Consistent marginals for the transverse-field Ising ladder

Each cell n ∈ ℤ has two spins ½, with Pauli matrices (Xₙ, Yₙ, Zₙ) and (X′ₙ, Y′ₙ, Z′ₙ), and

H = Σₙ [−XₙXₙ₊₁ − X′ₙX′ₙ₊₁ − 0.5 XₙX′ₙ − Zₙ − Z′ₙ].

Bound the ground-state energy per cell, e, by requiring a cluster's density matrix to look translation invariant.

Gaps and percentages come from the printed, rounded numbers, unless stated otherwise.

On the consecutive sites 1, 1′, 2, 2′, 3, 3′, 4 (written 1…4), sharing each term equally among its copies gives

K = −(1/3) (X₁X₂ + X₂X₃ + X₃X₄ + Z′₁ + Z′₂ + Z′₃) − (1/2) (X′₁X′₂ + X′₂X′₃) − (1/6) (X₁X′₁ + X₂X′₂ + X₃X′₃) − (1/4) (Z₁ + Z₂ + Z₃ + Z₄),

whose translates add up to H. The sectors of K begin at −2.96041 for even parity of the number of steps down from all spins up and −2.938 for odd. So e ≥ −2.9605 (bounds are verified and rounded outwards). Averaged over translations, the true state has the same reduced density matrix (marginal) on sites 1…3 and on 2…4, and minimizing ⟨K⟩ under that condition raises the bound to −2.9192. To see what matters, each row below requires one more operator to have the same mean on all its copies in the cluster. Each was picked for its gain and simplicity, from up to 13 tried at that step.

operator | copies' means in the previous optimal density matrix | e ≥ | part of the full gain so far | lost if only this row is dropped (from unrounded values)
Zₙ | 0.53, 0.38, 0.41, 0.67 | −2.9369 | 57% | 19%
Z′ₙ | 0.52, 0.38, 0.52 | −2.9264 | 83% | 14%
XₙX′ₙ | 0.788, 0.767, 0.774 | −2.9245 | 87% | 5%
XₙXₙ₊₁ | 0.811, 0.791, 0.817 | −2.9223 | 92% | 5%
YₙY′ₙ | −0.027, −0.057, −0.036 | −2.9212 | 95% | 2%
X′ₙXₙ₊₁ | 0.784, 0.778, 0.790 | −2.9206 | 97% | 1%

The multipliers of these conditions add terms that cancel between translates. Rounded, they give the certificate

K′ = −0.38 X₁X₂ − 0.5 X₂X₃ − 0.12 X₃X₄ − 0.5 X′₁X′₂ − 0.5 X′₂X′₃ + 0.12 X₁X′₁ − 0.66 X₂X′₂ + 0.04 X₃X′₃ − 0.1 Z₁ − 0.62 Z₂ − 0.28 Z₃ − 0.12 Z′₁ − 0.74 Z′₂ − 0.14 Z′₃ + 0.04 Y₁Y′₁ − 0.08 Y₂Y′₂ + 0.04 Y₃Y′₃ + 0.04 X′₁X₂ − 0.12 X′₂X₃ + 0.08 X′₃X₄.

The sectors of K′ begin at −2.9208 for even parity and −2.9208 for odd. So e ≥ −2.9208. The last row's −2.9206 uses the multipliers before rounding, and the full −2.9192 uses all the conditions, in separate certificates.

Matrix-product states of bond dimension χ give e ≤ −2.9053 (χ = 2) and −2.9100 (χ = 4 to 32). The best product state found has −2.9000, so the correlation energy is about 0.0100. The table's three lower bounds impose no condition, equal means for the terms of H, and equal marginals. The gap from the third to −2.9100 is given relative to the correlation energy.

best cluster tried of each length | states | no condition | terms of H | marginals | gap | time
1…2′ | 16 | −3.014 | −3.014 | −3.014 | 10× | 0.02 s
1…3 | 32 | −2.990 | −2.963 | −2.962 | 520% | 0.02 s
1…3′ | 64 | −2.959 | −2.931 | −2.929 | 190% | 0.03 s
1…4 | 128 | −2.9605 | −2.9223 | −2.9192 | 92% | 0.1 s
1…4′ | 256 | −2.946 | −2.9163 | −2.9149 | 49% | 0.9 s

Hence −2.9149 ≤ e ≤ −2.9100. The lower bound comes from the marginals on sites 1…4′, by a separate certificate that is not printed. On sites 1…4′, operators outside H close 22% of the gap left at −2.9163.

uncertified mean | optimum on 7 spins | on 8 | trial state
XₙXₙ₊₁ | 0.812 | 0.819 | 0.829
X′ₙX′ₙ₊₁ | 0.816 | 0.819 | 0.829
XₙX′ₙ | 0.788 | 0.805 | 0.820
Zₙ | 0.449 | 0.438 | 0.421
Z′ₙ | 0.448 | 0.438 | 0.421
YₙY′ₙ | −0.029 | −0.038 | −0.024
X′ₙXₙ₊₁ | 0.787 | 0.799 | 0.816

The optimum has entropy 0.05 bits on sites 1…4 but 1.02 on 1…3, a drop that no translation-invariant state can have. On 1…4′ the drop is 1.0 bits.

With coefficient g on O = Zₙ + Z′ₙ, equal marginals within sites 1…4 and freshly optimized trial states with χ ≤ 16 give:

g | e ≥ | e ≤ | product state | gap | ⟨O⟩ at the optimum | in the trial state
−0.25 | −2.525038 | −2.525036 | −2.525000 | too little correlation energy | 0.201 | 0.201
−0.5 | −2.600677 | −2.600593 | −2.600000 | 14% | 0.406 | 0.405
−1 | −2.9192 | −2.9100 | −2.9000 | 92% | 0.897 | 0.842
−1.5 | −3.519 | −3.461 | −3.400 | 95% | 1.479 | 1.410
−2 | −4.343 | −4.305 | −4.100 | 19% | 1.767 | 1.814